Ground-state bootstrap of an anharmonic well in a magnetic field

A spinless particle of unit mass and charge moves in ℝ², with ħ = 1, in a uniform field B = 2 across the plane. H = ½(p − A)² + V, with A = ½B(−y, x) and
  V = 0.25x⁴ + 0.25y⁴ + 0.1x + 0.25xy².
Bound the ground energy E₀ on both sides.

Bounds, including those on V and trial energies, are rounded outwards (lower ones down, upper ones up). Widths, growth factors and percentages come from the printed numbers, and keep two significant digits.

Expanded,
  H = 0.5p_x² + 0.5p_y² − xp_y + yp_x + 0.25x⁴ + 0.25y⁴ + 0.25xy² + 0.5x² + 0.5y² + 0.1x.
Means are averaged over the symmetry y → −y with complex conjugation. The equations of motion are
  i[H, x] = p_x + y
  i[H, y] = p_y − x
  i[H, p_x] = p_y − x³ − 0.25y² − x − 0.1
  i[H, p_y] = −p_x − y³ − 0.5xy − y
and stationarity gives
  O = y: ⟨p_y⟩ − ⟨x⟩ = 0
  O = p_x: ⟨p_y⟩ − ⟨x³⟩ − 0.25⟨y²⟩ − ⟨x⟩ − 0.1 = 0
  O = xy: ⟨xp_y⟩ + ⟨yp_x⟩ − ⟨x²⟩ + ⟨y²⟩ = 0
  O = xp_x: ⟨p_x²⟩ + ⟨xp_y⟩ + ⟨yp_x⟩ − ⟨x⁴⟩ − 0.25⟨xy²⟩ − ⟨x²⟩ − 0.1⟨x⟩ = 0
  O = yp_y: ⟨p_y²⟩ − ⟨xp_y⟩ − ⟨yp_x⟩ − ⟨y⁴⟩ − 0.5⟨xy²⟩ − ⟨y²⟩ = 0
No operator lowers the ground energy, so ⟨O†[H, O]⟩ ≥ 0:
  O = x − iy: −⟨xp_y⟩ + ⟨yp_x⟩ + ⟨x²⟩ + ⟨y²⟩ + 1 ≥ 0
  O = p_x + ip_y: −⟨p_x²⟩ − ⟨p_y²⟩ + ⟨x³p_y⟩ − ⟨y³p_x⟩ − 0.5⟨xyp_x⟩ + 0.25⟨y²p_y⟩ + ⟨xp_y⟩ − ⟨yp_x⟩ + 0.1⟨p_y⟩ + 1.5⟨x²⟩ + 1.5⟨y²⟩ + 0.25⟨x⟩ + 1 ≥ 0
  O = p_x − ip_y: ⟨p_x²⟩ + ⟨p_y²⟩ − ⟨x³p_y⟩ + ⟨y³p_x⟩ + 0.5⟨xyp_x⟩ − 0.25⟨y²p_y⟩ − ⟨xp_y⟩ + ⟨yp_x⟩ − 0.1⟨p_y⟩ + 1.5⟨x²⟩ + 1.5⟨y²⟩ + 0.25⟨x⟩ + 1 ≥ 0
  O = p_x − ix: −⟨p_x²⟩ + ⟨xp_y⟩ − ⟨yp_x⟩ − ⟨x⁴⟩ − 0.25⟨xy²⟩ + 0.5⟨x²⟩ − 0.1⟨x⟩ + 1 ≥ 0
  O = p_y − iy: −⟨p_y²⟩ + ⟨xp_y⟩ − ⟨yp_x⟩ − ⟨y⁴⟩ − 0.5⟨xy²⟩ + 0.5⟨y²⟩ + 0.25⟨x⟩ + 1 ≥ 0
Products of x and p are Weyl-ordered.

The lowest Landau level and V ≥ −0.052, which a sum of squares proves, give E₀ ≥ 0.948. With mixed moments, H equals 1.07 + v†Gv, where the positive pivots of G's Gaussian elimination show that it is a sum of squares:
  v = (p_y, ip_x, y², x², iy, x, 1), G = [0.5, −0.42, 0, 0, −0.58, −0.5, 0; −0.42, 0.5, 0.1, −0.07, 0.5, 0.58, 0.015; 0, 0.1, 0.25, 0, 0.01, 0.125, −0.091; 0, −0.07, 0, 0.25, −0.01, 0, −0.11; −0.58, 0.5, 0.01, −0.01, 0.682, 0.6, 0.001; −0.5, 0.58, 0.125, 0, 0.6, 0.72, −0.02; 0, 0.015, −0.091, −0.11, 0.001, −0.02, 0.09], pivots ≈ 0.50, 0.15, 0.18, 0.20, 0.0080, 0.012, 0.0034
So E₀ ≥ 1.07.

By themselves, squares O†O with O above weight 2 add nothing, since their leading terms can't cancel. They count in the rows that impose both ⟨O†O⟩ ≥ 0 and ⟨O†[H, O]⟩ ≥ 0. The weights are 1 for x and y and 2 for each momentum. The table has the least and greatest ⟨H⟩ that the constraints allow, for all O up to a weight, from exactly checked semidefinite duals. The width between them is relative to E₀ − min V ≈ 1.27.

constraints | free moments | lower | upper | width | seconds
squares only | 16 | 1.08 | none | — | 0.02
both, weight 2 | 13 | 1.08 | 1.52 | 0.35 | 0.04
both, weight 3 | 27 | 1.2183 | 1.236 | 0.014 | 0.09
both, weight 4 | 43 | 1.2197155 | 1.21997 | 2.0×10⁻⁴ | 0.5
both, weight 5 | 70 | 1.21972413 | 1.21972477 | 5.0×10⁻⁷ | 3

A trial state with 46 oscillator states a mode gives E₀ ≤ 1.21972416. With constraints left out at weight 4, each bound's distance from the opposite end of the best interval, [1.21972413, 1.21972416], grows by the factor in brackets:

restriction | lower | upper
momenta appear in no product | 1.205 (×1700) | 1.50 (×1100)
no product of two momenta | 1.21961 (×13) | 1.22017 (×1.8)
no O above weight 2 mixes variables | 1.21896 (×88) | 1.2230 (×13)
⟨O†[H, O]⟩ ≥ 0 only to weight 3, stationarity kept | 1.2186 (×130) | 1.236 (×66)
⟨O†O⟩ only to weight 3 | 1.21910 (×72) | 1.2244 (×19)

With ⟨H⟩ at most the trial state's energy, the constraints bound other means, beside uncertified values.

mean of | certified at weight 4 | an optimum with squares only
L = xp_y − yp_x | [0.04899, 0.04916] | 0.036
x² + y² | [0.75925, 0.75943] | 0.87
x | [−0.19787, −0.19769] | −0.18
x² − y² | [0.01399, 0.01420] | −0.029
(x² + y²)² | [1.10746, 1.10787] | 0.81

The trial states (x + iy)ᵐ exp(−(x² + y²)/4v) have energies
  m = 0: 0.25/v + v + 1.5v² ≤ 1.249 at v = 0.35
  m = 1: 0.5/v − 1 + 2v + 4.5v² ≤ 1.664 at v = 0.32
At B = 0, weight 4 and a trial state put the ground energy in [0.819379, 0.819398], so the diamagnetic shift is in [0.4003261, 0.4003452]. Keeping the zero-field state adds B²⟨x² + y²⟩/8 ≈ 0.4775, which is 19% above the shift's upper bound. In other fields, at weight 4:

B | E₀ | ⟨xp_y − yp_x⟩
1 | [0.92927, 0.92969] | [0.0222, 0.0229]
3 | [1.61601, 1.61618] | [0.0848, 0.0857]
4 | [2.06346, 2.06359] | [0.1351, 0.1362]